Electrons at fillings 2/9, 2/5 and 5/7 of the n = 3 Landau level, with softened Coulomb repulsion

Spin-polarized electrons on the infinite plane are confined to the n = 3 Landau level, with ν particles per flux quantum. Lengths are in magnetic lengths ℓ, and energies in e²/ℓ. The Coulomb law is softened over a length 2. The pair potential is v(r) = 1/√(r² + 4), with transform v̂(k) = 2π exp(−2k)/k. The level's form factor is F = 1 − (3/2)x + (3/8)x² − (1/48)x³, with x = k². We bound ε, the least interaction energy per particle less the uniform mean field, in this projected model.

Bounds are rounded outwards: lower ones down, and upper ones (the trial states' energies) up. Gaps and percentages come from the printed numbers.

The guiding centres Rⱼ have a structure factor s = ⟨|Σⱼ exp(ik·Rⱼ)|²⟩/N ≥ 0, averaged over angles and without the mean density's peak. Write x = k² and [f] = ∫s f exp(−x/2) dx. A particle has on average aₘ = 2ν − 2(−1)ᵐ + [Lₘ] ≥ 0 partners of relative angular momentum m, with Laguerre's Lₘ(x). The statistics make aₘ = 0 for even m. Pairs of holes can't be negative in number either, so aₘ ≥ 8 − 4/ν for odd m. With U = (1 − (3/2)x + (3/8)x² − (1/48)x³)² v̂/(4π), ε = ε₀ + [U]/2, where ε₀ = −½∫U exp(−x/2) dx = −0.1393555, rounded down. Since s ≥ 0, any W ≤ U has [W] ≤ [U]. A certificate is a W whose moment the constraints bound from below. Interval arithmetic proves each inequality for all x > 0.

Those are the pair constraints. For three-fermion operators O, ⟨O†O + OO†⟩ ≥ 0 gives matrix conditions on the same unknowns. T2 is for a pair with odd m and a hole with angular momentum j about it, up to some m + j. Its diagonal is aₘ/4 + [ψ] ≥ 1, where ψ = 2(i!/(i + l)!) xˡ Lᵢ⁽ˡ⁾(x)² exp(−x/2), i = min(m, j) and l = |m − j|. T1 is for three particles, up to some total angular momentum, and starts with 3a₁ + a₃ ≥ 16 − 16/(3ν).

ν = 2/9. No short certificate was found that gains much.

ν = 2/5. No short certificate was found that gains much.

ν = 5/7. No short certificate was found that gains much.

Upper bounds come from Hartree–Fock states. Uniform occupation gives νε₀, and each density wave adds its direct energy less its exchange.

State | ν = 2/9 | ν = 2/5 | ν = 5/7
uniform occupation | −0.0309 | −0.0557 | −0.09953
stripes | −0.1264 (period 7.4) | −0.1320 (period 7.2) | −0.13528 (period 7.3)
triangular Wigner crystal | −0.1308 | −0.1326 | −0.13610 (of holes)
triangular crystal of 2-particle bubbles | −0.1337 | −0.1321 | −0.13690 (of holes)
triangular crystal of 3-particle bubbles | −0.1280 | −0.1340 | −0.13700 (of holes)
triangular crystal of 4-particle bubbles | −0.1134 | −0.1341 | −0.13458 (of holes)
triangular crystal of 5-particle bubbles | – | −0.1316 | −0.13009 (of holes)

Optimized lower bounds follow, first from the pair constraints up to a given m, and last with one group of them left out.

Constraints | ν = 2/9 | ν = 2/5 | ν = 5/7 | Time
s ≥ 0 alone | −0.1394 | −0.1394 | −0.13936 | –
m ≤ 1 | −0.1394 | −0.1394 | −0.13936 | 0.2 s
m ≤ 3 | −0.1394 | −0.1394 | −0.13936 | 0.1 s
m ≤ 5 | −0.1394 | −0.1394 | −0.13936 | 0.08 s
m ≤ 7 | −0.1393 | −0.1394 | −0.13935 | 0.1 s
m ≤ 11 | −0.1389 | −0.1394 | −0.13932 | 0.2 s
m ≤ 15 | −0.1389 | −0.1394 | −0.13932 | 0.2 s
m ≤ 19 | −0.1389 | −0.1394 | −0.13932 | 0.3 s
pairs and T1 to 15 | −0.1389 | −0.1393 | −0.13932 | 0.5 s
pairs and T2 to 4 | −0.1389 | −0.1394 | −0.13931 | 0.3 s
pairs and T2 to 10 | −0.1389 | −0.1390 | −0.13918 | 1.0 s
pairs and T1 to 15 and T2 to 16 | −0.1387 | −0.1389 | −0.13912 | 1.8 s
m ≤ 19 without the statistics' zeros | −0.1389 | −0.1394 | −0.13932 | –
m ≤ 19 without aₘ ≥ 0 | −0.1394 | −0.1394 | −0.13932 | –
m ≤ 19 without hole pairs | – | – | −0.13936 | –

With gaps relative to the best trial state's gain over uniform occupation:
At ν = 2/9, −0.1387 ≤ ε ≤ −0.1337 (4.9%); T1 and T2 close 3.8% of the gap that pairs leave.
At ν = 2/5, −0.1389 ≤ ε ≤ −0.1341 (6.1%); T1 and T2 close 9.4% of the gap that pairs leave.
At ν = 5/7, −0.13912 ≤ ε ≤ −0.13700 (5.7%); T1 and T2 close 8.6% of the gap that pairs leave.

The first amplitudes at the relaxations' optima are uncertified, and 0 means under 0.0005. They're left out for ν = 2/5 and ν = 5/7.

m | 1 | 3 | 5 | 7
pseudopotential Vₘ | 0.246 | 0.219 | 0.198 | 0.179
ν = 2/9: aₘ with pair constraints | 1.05 | 0 | 0 | 0
with T1 and T2 | 1.01 | 0 | 0 | 0
in the best trial state | 1.00 | 0.01 | 0.12 | 0.41